Heat-bath dynamics of a solid-on-solid interface between two walls

Each site of an infinite chain has a height from 0 to 4. There may be no step of size 2, no step of size 3 and no step of size 4. All allowed configurations have equal weight. At rate 1 each site is redrawn given all the others. Bound the generator's gap Δ in equilibrium.

All bounds are rounded outwards (lower ones down, upper ones up). The percentage width comes from the printed bounds, as does the factor after “at least”, which is rounded down.

Minus the generator is H = Σhᵢ, with projectors hᵢ = 1 − (conditional average over site i). In each context, with a dot for that site, the odds of 0:1:2:3:4 are
1:1:0:0:0 in 0·0 0·1 1·0
1:1:1:0:0 in 1·1
0:1:1:0:0 in 1·2 2·1
0:1:1:1:0 in 2·2
0:0:1:1:0 in 2·3 3·2
0:0:1:1:1 in 3·3
0:0:0:1:1 in 3·4 4·3 4·4
Elsewhere its value is forced.
The moves connect all fillings of 4 or more sites, so only constants are invariant.

H² is H plus anticommutators, and only nearby ones can be negative. They obey {hᵢ,hⱼ} ≥ −c(hᵢ + hⱼ), with c the largest canonical correlation below 1 between the two sites, given the rest. The leading cases, one for each nonzero value:
context | joint weights | c²
0··1 | [[1,1,0,0,0], [1,1,1,0,0], [0,0,0,0,0], [0,0,0,0,0], [0,0,0,0,0]] | 1/6
0··2 | [[0,1,0,0,0], [0,1,1,0,0], [0,0,0,0,0], [0,0,0,0,0], [0,0,0,0,0]] | 1²/(1·2·2·1) = 1/4
So c ≤ 1/2: H² ≥ (1 − 2c)H just fails.

The transfer matrix on 0, 1, 2, 3, 4 is [[1,1,0,0,0], [1,1,1,0,0], [0,1,1,1,0], [0,0,1,1,1], [0,0,0,1,1]]. From x(x − 1)(x − 2)(x² − 2x − 2) = 0 its top eigenvalue is 1 + √3, with eigenvector (1, 1.732, 2, 1.732, 1). Unrounded, these give P(00) = 0.0305, P(01) = 0.0528, P(10) = 0.0528, P(11) = 0.0915, P(12) = 0.1057, P(21) = 0.1057, P(22) = 0.1220, P(23) = 0.1057, P(32) = 0.1057, P(33) = 0.0915, P(34) = 0.0528, P(43) = 0.0528, P(44) = 0.0305.

Upper bounds. A test function Σₓe^(ikx)uₓ gives Δ ≤ f/S, its Dirichlet form over its variance, per site. Below, [w] is 1 where the string w occurs and 0 elsewhere. For u = height at k = 0, f sums probability × rate × |change|² over one direction of each move that contributes: 0(1→0)0 0.01116 × 1/2 × 1; 0(1→0)1 0.01934 × 1/2 × 1; 1(1→0)0 0.01934 × 1/2 × 1; 1(1→0)1 0.03349 × 1/3 × 1; 1(2→0)1 0.03349 × 1/3 × 4; 1(2→1)1 0.03349 × 1/3 × 1; 1(2→1)2 0.03868 × 1/2 × 1; 2(2→1)1 0.03868 × 1/2 × 1; 2(2→1)2 0.04466 × 1/3 × 1; 2(3→1)2 0.04466 × 1/3 × 4; 2(3→2)2 0.04466 × 1/3 × 1; 2(3→2)3 0.03868 × 1/2 × 1; 3(3→2)2 0.03868 × 1/2 × 1; 3(3→2)3 0.03349 × 1/3 × 1; 3(4→2)3 0.03349 × 1/3 × 4; 3(4→3)3 0.03349 × 1/3 × 1; 3(4→3)4 0.01934 × 1/2 × 1; 4(4→3) 0.03050 × 1/2 × 1. S is the Fourier sum of the covariances at all distances, and both come from unrounded values. The best few distinct bounds from each length of string, with k the best multiple of π/2 or π/3 for each u:
u | mean | covariance at distance 0, 1, … | k | S | f | Δ ≤
height | 2.00 | 1.17, 0.850, 0.622 | 0 | 7.51 | 0.350 | 0.0467
[0] − [3] | −0.167 | 0.306, 0.0942, 0.0950 | 0 | 1.14 | 0.163 | 0.143
[0] − [4] | 0 | 0.167, 0.0610, 0.0447 | 0 | 0.622 | 0.0945 | 0.152
[1] − [3] | 0 | 0.500, 0.183, 0.134 | 0 | 1.87 | 0.261 | 0.140
[00] | 0.0305 | 0.0296, 0.0102, 0.00316 | 0 | 0.0692 | 0.0417 | 0.603
[01] | 0.0528 | 0.0500, −0.00279, 0.00429 | 0 | 0.07205 | 0.02791 | 0.388
Optimizing u on 2, 3, 4 sites (8, 22, 60 parameters, 0.04 s) gives Δ ≤ 0.0454, 0.0444, 0.0441 at k = 0.

Lower bounds. Let εₘ be the least nonzero level of m consecutive terms with the worst fixed boundary. Terms more than 1 apart commute, so their products are ≥ 0, and ‖h‖ ≤ 1. Squaring the block and adding its translates, as Knabe did, then gives Δ ≥ (mεₘ − 1)/(m − 1), which no length below makes positive. Gosset and Mozgunov's weights j(m + 1 − j) on the terms give (35/32)(ε₅ − 1/7) at m = 5. A semidefinite program also looks for a γ for which H² − γH splits into positive m-term pieces and positive distant products, so Δ ≥ γ.
m | largest matrix | εₘ ≥ | that boundary | Gosset–Mozgunov | unknowns in the program | γ | seconds
2 | 7 | 1/2 | 0…2 | none | 19 | none | 0.04
3 | 19 | 0.2928 | 0…3 | none | 193 | none | 0.1
4 | 51 | 0.1909 | 0…4 | none | 1551 | none | 2
5 | 139 | 0.1438 | 2…2 | 0.00103 | – | not run | 0.1

So 0.00103 ≤ Δ ≤ 0.0441, a width of 98% of the upper bound. The level ε₅ exceeds Δ by a factor of at least 3.2.